Lower bounds from smaller clusters, for charges (−1, +4, −1, −1) of masses (10, 1, 1, 1)

Four point charges move in continuous three-dimensional space, with H = Σ pᵢ²/2mᵢ + Σᵢ<ⱼ qᵢqⱼ/rᵢⱼ and ħ = 1. Particles 1 to 4 have charges −1, +4, −1, −1 and masses 10, 1, 1, 1. E is the bottom of the spectrum, at zero total momentum, with identical particles symmetric in space. Labels such as 12 name groups of particles. Bound E by splitting H.

Bounds are rounded outwards (lower ones down, upper ones up). Gaps, and percentages of them, come from the printed numbers.

If H is split into pieces, E is at least the sum of their ground energies. An attraction −g/r with kinetic energy νk²/2, where the momentum k is conjugate to the separation, has the ground energy −g²/(2ν). An isolated pair has ν = 1/mᵢ + 1/mⱼ:
attracting pairs | g | ν | energy alone
12 | 4 | 1.1 | −80/11
23, 24 | 4 | 2 | −4

Drop the repulsions (13, 14, 34) and divide each particle's kinetic energy equally among its attractions. Rounded down, the pairs get ν₁₂ = 13/30; ν₂₃ = ν₂₄ = 4/3, so E ≥ −½[16/(13/30) + 2 × 16/(4/3)] ≥ −30.462. Better, particle 2 gives 0.93 to 12, 0.04 to 23 and 0.03 to 24. Then ν₁₂ = ν₂₄ = 1.03; ν₂₃ = 1.04, and E ≥ −½[2 × 16/1.03 + 16/1.04] ≥ −23.227.

At zero total momentum p₁ can be eliminated, and any combination Σcₙpₙ with cⱼ − cᵢ = 1 (and c₁ = 0) is conjugate to the separation of i and j. A semidefinite program picks
k₁₂ = p₂ + 0.386p₃ + 0.386p₄, ν₁₂ = 0.945
k₂₃ = −0.221p₂ + 0.779p₃ − 0.017p₄, ν₂₃ = 1.577
k₂₄ = −0.221p₂ − 0.017p₃ + 0.779p₄, ν₂₄ = 1.577
To three decimals, Σνk² is 1.099p₂² + 1.098p₃² + 1.098p₄² + 0.198p₂·p₃ + 0.198p₂·p₄ + 0.198p₃·p₄, and twice the kinetic energy is 1.1p₂² + 1.1p₃² + 1.1p₄² + 0.2p₂·p₃ + 0.2p₂·p₄ + 0.2p₃·p₄. Unrounded, the latter minus the former is positive semidefinite. So E ≥ −½[16/0.945 + 2 × 16/1.577] ≥ −18.612.

A triple can also keep part of a repulsion. Each takes a positive part of the kinetic form, which fixes its three ν (rounded here, with their shares of the isolated values; the rest of each is spent in triples that lack that pair). Its energy is at least inf (hφ)/φ for its Hamiltonian h and any φ > 0 (Barta). Here log φ is a polynomial of 255 terms in compactified distances, and Bernstein expansions verify the infimum. With optimized shares:
123 (and likewise 124): potential −2/r₁₂ − 2.4/r₂₃ + 1/r₁₃, with ν₁₂ = 0.5344 (49%), ν₂₃ = 1.1294 (56%), ν₁₃ = 0.5106 (46%). Its pair 12 alone would have −3.743, and the triple is above −5.1897.
234: potential −1.6/r₂₃ − 1.6/r₂₄ + 1/r₃₄, with ν₂₃ = 0.7076 (35%), ν₂₄ = 0.7076 (35%), ν₃₄ = 0.7211 (36%). Its pair 23 alone would have −1.809, and the triple is above −2.4368.
So E ≥ −2 × 5.1897 − 2.4368 ≥ −12.817.

From above, 200 correlated Gaussians give E ≤ −12.570, in ball arithmetic. Relative to that energy:
pieces | E ≥ | gap | seconds
pairs, equal shares | −30.462 | 142% | –
pairs, tuned shares | −23.227 | 85% | –
pairs, mixed momenta | −18.612 | 48% | 0.03
triples | −12.817 | 2.0% | 27
Thus −12.817 ≤ E ≤ −12.570, from the row for triples. Triples close 96% of the gap that pairs leave.

The rest is uncertified. The triples' own trial energies add up to −12.783, so up to about 14% of their gap comes from bounding them, and the rest from the splitting. With the repulsions dropped, the best triples would give about −18.2. In the Gaussian state the repulsion is 3.36 (13, 14) and 1.15 (34), or 75% of the pairs' gap of 6.042. Each triple's mean in that state exceeds its bound. The last column is the loss, relative to |E|, of the best splitting without that triple and its copies.
triple | mean | excess, over all copies | loss without it
123 (×2) | −5.1134 | 0.1526 | 33%
234 | −2.3432 | 0.0936 | 9.6%

The relaxations' optimal ⟨1/r⟩, beside the Gaussian state's:
pairs | coupling | pairs' optimum | triples' optimum | Gaussians
12 | −4 | 4.23 | 3.8 | 3.77
13, 14 | +1 | dropped | 1.7 | 1.68
23, 24 | −4 | 2.54 | 1.9 | 1.82
34 | +1 | dropped | 1.1 | 1.15